Weighted Anderson clusters for the spin-(1, ½) Heisenberg comb on a J₁–J₂ backbone

Each cell n ∈ ℤ has spins aₙ and bₙ of lengths 1 and ½ (ħ = 1), and

H = Σₙ [aₙ·aₙ₊₁ + 0.5 aₙ·bₙ + 0.25 aₙ·aₙ₊₂].

Bound the ground-state energy per cell, e, by sharing each coupling among its copies in a finite cluster, equally and then optimally.

Gaps come from the printed, rounded bounds.

If the translates of K add up to H, then e is at least K's lowest level. All bounds are verified and rounded outwards. On the consecutive sites a₁, b₁, a₂, b₂, a₃ (written a₁…a₃), equal shares give

K = (1/2) (a₁·a₂ + a₂·a₃) + (1/4) (a₁·b₁ + a₂·b₂ + a₁·a₃).

The sectors of K begin at −1.463 for total spin 0 (4 multiplets), −1.5802 for 1 (9), −1.259 for 2 (8), −0.127 for 3 (4) and 1.5 for 4 (1). So e ≥ −1.581.

The lowest multiplet has ⟨a₁·a₂⟩ = −1.32 and ⟨a₂·a₃⟩ = −1.44; ⟨a₁·b₁⟩ = −0.98 and ⟨a₂·b₂⟩ = −0.52. To first order, moving part of a positive coupling to a copy with a higher mean raises the level. Optimizing and rounding gives

K = 0.5 a₁·a₂ + 0.5 a₂·a₃ + 0.5 a₂·b₂ + 0.25 a₁·a₃.

For total spin 0, with a₁ + b₁ and a₁ + b₁ + a₂ of lengths (½, ½), (3/2, ½), (½, 3/2) or (3/2, 3/2), the matrix is [[−19/18, −√2/18, √2/9, √10/36], [−√2/18, −31/36, −1/36, √5/18], [√2/9, −1/36, −43/36, −√5/9], [√10/36, √5/18, −√5/9, −41/36]]. The sectors of K begin at −1.5 for total spin 0, −1.5 for 1, −1.5 for 2, −0.25 for 3 and 1.5 for 4. So e ≥ −1.5. These shares leave b₁ out altogether.

Matrix-product states of bond dimension χ give e ≤ −1.402 (χ = 2), −1.439 (χ = 4), −1.457 (χ = 8), −1.461 (χ = 16) and −1.462 (χ = 48). For 8 of the 12 clusters tried, picked by their results, the table has the lower bound with equal shares, that level's total spin, and the bound with optimized shares. A gap is the distance to −1.462 as a fraction of |e| ≈ 1.462.

cluster | spins | states | equal shares | total spin | gap | optimized | gap | time
a₁…a₃ | 5 | 108 | −1.581 | 1 | 8.1% | −1.5 | 2.6% | 0.02 s
b₁…a₄ | 6 | 216 | −1.581 | degenerate | 8.1% | −1.5 | 2.6% | 0.04 s
a₁…a₄ | 7 | 648 | −1.604 | ½ | 9.7% | −1.499 | 2.5% | 0.2 s
b₁…a₅ | 8 | 1296 | −1.604 | degenerate | 9.7% | −1.499 | 2.5% | 0.3 s
b₁…b₅ | 9 | 2592 | −1.609 | ½ | 10% | −1.499 | 2.5% | 0.7 s
a₁…a₅ | 9 | 3888 | −1.550 | 1 | 6.0% | −1.484 | 1.5% | 0.8 s
a₁…b₅ | 10 | 7776 | −1.559 | ½ | 6.6% | −1.484 | 1.5% | 1 s
b₁…b₆ | 11 | 15552 | −1.559 | degenerate | 6.6% | −1.484 | 1.5% | 5 s

So −1.484 ≤ e ≤ −1.462. The lower bound comes from the row a₁…a₅, by a separate certificate that is not printed. Optimized, a₁…a₃ already beats the −1.550 of nine spins with equal shares. The cluster b₁…b₅, which cuts a₁·a₂, a₁·b₁, a₀·a₂, a₁·a₃ on the left and a₅·a₆, a₄·a₆, a₅·a₇ on the right, leaves an optimized gap of 0.037, which is 1.7 times the 0.022 of a₁…a₅, which cuts a₀·a₁, a₋₁·a₁, a₀·a₂ on the left and a₅·a₆, a₅·b₅, a₄·a₆, a₅·a₇ on the right. On a₁…a₄ optimizing gains 0.105. With the rest kept equal, reweighting aₙ·aₙ₊₁ alone recovers 58% of the unrounded gain; aₙ·bₙ alone, 20%; aₙ·aₙ₊₂ alone, 3% (separate gains need not add up).

On a₁…b₅, the rounded shares below, listed from left to right, prove e ≥ −1.485. This cluster's −1.484 in the table above uses the shares before rounding. At the optimum, some state of the lowest level gives all copies of a term one mean. The means are uncertified.

term | copies' means at equal shares | new shares | common mean at the optimum | trial state
aₙ·aₙ₊₁ | −1.50, −1.16, −1.16, −1.50 | 0.21, 0.29, 0.29, 0.21 | −1.301 | −1.256
aₙ·bₙ | −0.91, −0.56, −0.74, −0.56, −0.91 | 0, 0.2, 0.1, 0.2, 0 | −0.718 | −0.717
aₙ·aₙ₊₂ | 0.64, 0.40, 0.64 | 0.12, 0.01, 0.12 | 0.704 | 0.609

Periodic rings have the uncertified energies per cell −1.4303 for 5 cells (above [−1.484, −1.462]) and −1.4705 for 6 (inside).

With coupling J on aₙ·aₙ₊₂, the cluster a₁…a₃ has these rounded best shares. The upper bounds use χ ≤ 16.

J | equal-share bound | shares of aₙ·aₙ₊₁ | aₙ·bₙ | e ≥ | e ≤
0.125 | −1.682 | 0.5, 0.5 | 0, 0.5 | −1.625 | −1.544
0.375 | −1.580 | 0.55, 0.45 | 0.25, 0.25 | −1.568 | −1.393
0.5 | −1.713 | 0.6, 0.4 | 0.3, 0.2 | −1.682 | −1.358
0.75 | −2.007 | 0.6, 0.4 | 0.4, 0.1 | −1.946 | −1.482